Onsager's bound for 120 ions in a round harmonic trap

120 classical point ions move in three dimensions, each of charge q = 1. A pair at distance r has the energy qq′/r, and the trap gives each particle ρ²/2, where ρ is its distance from the centre. A charge 5 of the same sign is fixed at the centre. Enclose the lowest energy E₀.

Bounds are rounded outwards (lower ones down, upper ones up). Gaps come from the printed bounds.

Onsager's idea is to smear each charge over a ball of radius a. By Newton's theorem that can only lower the repulsions, and it adds the self-energy 3q²/(5a). The result is a charged fluid, whose energy is convex in its density, so it can't lie below the fluid's equilibrium.

The fluid. A layer that encloses the charge y balances at ρ³ = y, and adds (3/2)(y²)^(1/3) per unit charge, whose integral is 0.9(y⁵)^(1/3). Here y runs from 5 to 125, so ρ runs from 1.71 to 5 and the energy is 2799.34.

Smearing also raises a particle's trap energy by (3/10)qa². The two costs are least at a³ = q, when the ball has the fluid's density, and then total 0.9q²/a. So a = 1, and with the unrounded a each particle costs 0.9. Subtracting 108.00 gives E₀ ≥ 2691.34.

The best of 300 numerical descents gives 2691.34 ≤ E₀ ≤ 2692.92. Its particles lie at these ρ:
fluid | crystal | 2a | median distance to the nearest particle
1.71–5.00 | 34 at 2.61–2.74, 86 at 4.17–4.33 | 2.00 | 1.62

Overlapping balls account for 21.8% of the gap (uncertified, from unrounded values): 443 pairs within 2.00, the closest at 1.52. The rest is the smeared crystal's energy above the fluid's. Relative to the correlation energy, 106.4, by which the crystal undercuts the 2799.34 of the fluid, the gap is 1.5%. Other shapes, each at its best size, do no better:
smearing | lower bound | gap
hollow spheres | 2685.94 | 6.6%
Gaussian clouds | 2687.67 | 4.9%

By the virial theorem the trap holds a third of E₀, so in any ground state its energy is between 897.11 and 897.64, and the root-mean-square ρ between 3.8667 and 3.8680.